The bottom of a frustrated band on an infinite decorated chain of three sites per cell

The operator cᵢ† puts a particle on site i. H is the sum of h over all shifts of the site numbers by multiples of 3. Enclose the lowest one-particle energy E₀ for
  (a) h = (2c₁†c₂ + 2c₁†c₃ − 2c₁†c₅ − 2c₂†c₅ − c₃†c₄ − 2c₃†c₆ + h.c.) + 2c₁†c₁ + c₂†c₂ + c₃†c₃
  (b) h = (c₁†c₂ − 2c₁†c₃ + c₁†c₅ + c₂†c₅ − 2c₃†c₄ + c₃†c₆ + h.c.)
  (c) h = (−2c₁†c₂ + c₁†c₃ − 2c₁†c₅ + c₂†c₅ + 2c₃†c₄ + 2c₃†c₆ + h.c.) + c₁†c₁ − c₂†c₂ + 2c₃†c₃
  (d) h = (c₁†c₂ − 2c₁†c₃ − 2c₁†c₅ − 2c₂†c₅ + 2c₃†c₄ + c₃†c₆ + h.c.) − c₂†c₂

Bounds are rounded outwards (lower ones down, upper ones up). Percentages come from the rounded numbers as printed.

(a) For amplitudes that gain a phase z = exp(ik) per cell, H becomes
  [2, 2 − 2z, 2 − z⁻¹]
  [2 − 2z⁻¹, 1 − 2z − 2z⁻¹, 0]
  [2 − z, 0, 1 − 2z − 2z⁻¹]
Making every hopping negative can only lower E₀, as replacing ψ by |ψ| shows. The least ratio Hψ/ψ of any positive ψ is then a lower bound (Barta). With all hoppings negative and z = 1, (7, 9, 7) goes to (−43, −55, −42), so E₀ ≥ −43/7 ≥ −6.15.

With the true signs, and x = cos k in [−1, 1], the leading minors of H + 3.2 are
  5.2
  −12.8x + 13.84 ≥ 1.04, least at x = 1
  35.2x² − 72.32x + 37.128 ≥ 0.008, least at x = 1
The last is never negative and the others are positive, so by Sylvester's criterion E₀ ≥ −3.2. But det(H + 3.1) = 33.6x² − 66.08x + 32.431 is −0.049 at x = 1, so a level lies below −3.1.

Hence −3.2 ≤ E₀ ≤ −3.1, a gap of 2.3% of the upper bound's depth below the spectrum's mean (at 4/3). Numerically (uncertified) E₀ ≈ −3.1926, so the upper bound has 93% of the slack.

(b) Now H(z) is
  [0, 1 + z, −2 − 2z⁻¹]
  [1 + z⁻¹, z + z⁻¹, 0]
  [−2 − 2z, 0, z + z⁻¹]
With all hoppings negative and z = 1, (7, 4, 8) goes to (−40, −22, −44), so E₀ ≥ −40/7 ≥ −5.72.

With the true signs, the leading minors of H + 3.6 are
  3.6
  5.2x + 10.96 ≥ 5.76, least at x = −1
  −5.6x² − 4.16x + 10.656 ≥ 0.896, least at x = 1
So E₀ ≥ −3.6. But det(H + 3.5) = −6x² − 6x + 7.875 is −4.125 at x = 1, so a level lies below −3.5.

Hence −3.6 ≤ E₀ ≤ −3.5, a gap of 2.9% of the upper bound's depth below the spectrum's mean (at 0). Numerically E₀ ≈ −3.5826, so the upper bound has 83% of the slack.

(c) Now H(z) is
  [1, −2 − 2z, 1 + 2z⁻¹]
  [−2 − 2z⁻¹, −1 + z + z⁻¹, 0]
  [1 + 2z, 0, 2 + 2z + 2z⁻¹]
With all hoppings negative and z = 1, (4, 5, 3) goes to (−25, −31, −18), so E₀ ≥ −25/4 = −6.25.

With the true signs, the leading minors of H + 3.6 are
  4.6
  1.2x + 3.96 ≥ 2.76, least at x = −1
  −3.2x² + 2.16x + 9.176 ≥ 3.816, least at x = −1
So E₀ ≥ −3.6. But det(H + 3.5) = −4x² − 1.5x + 5.375 is −0.125 at x = 1, so a level lies below −3.5.

Hence −3.6 ≤ E₀ ≤ −3.5, a gap of 2.4% of the upper bound's depth below the spectrum's mean (at 2/3). Numerically E₀ ≈ −3.5015, so the lower bound has 99% of the slack.

(d) Now H(z) is
  [0, 1 − 2z, −2 + 2z⁻¹]
  [1 − 2z⁻¹, −1 − 2z − 2z⁻¹, 0]
  [−2 + 2z, 0, z + z⁻¹]
With all hoppings negative and z = 1, (6, 8, 5) goes to (−44, −58, −34), so E₀ ≥ −22/3 ≥ −7.34.

With the true signs, the leading minors of H + 5.6 are
  5.6
  −18.4x + 20.76 ≥ 2.36, least at x = 1
  −68.8x² + 7.28x + 79.456 ≥ 3.376, least at x = −1
So E₀ ≥ −5.6. But det(H + 5.5) = −68x² + 8.5x + 72.625 is −3.875 at x = −1, so a level lies below −5.5.

Hence −5.6 ≤ E₀ ≤ −5.5, a gap of 1.9% of the upper bound's depth below the spectrum's mean (at −1/3). Numerically E₀ ≈ −5.5540, so the upper bound has 54% of the slack.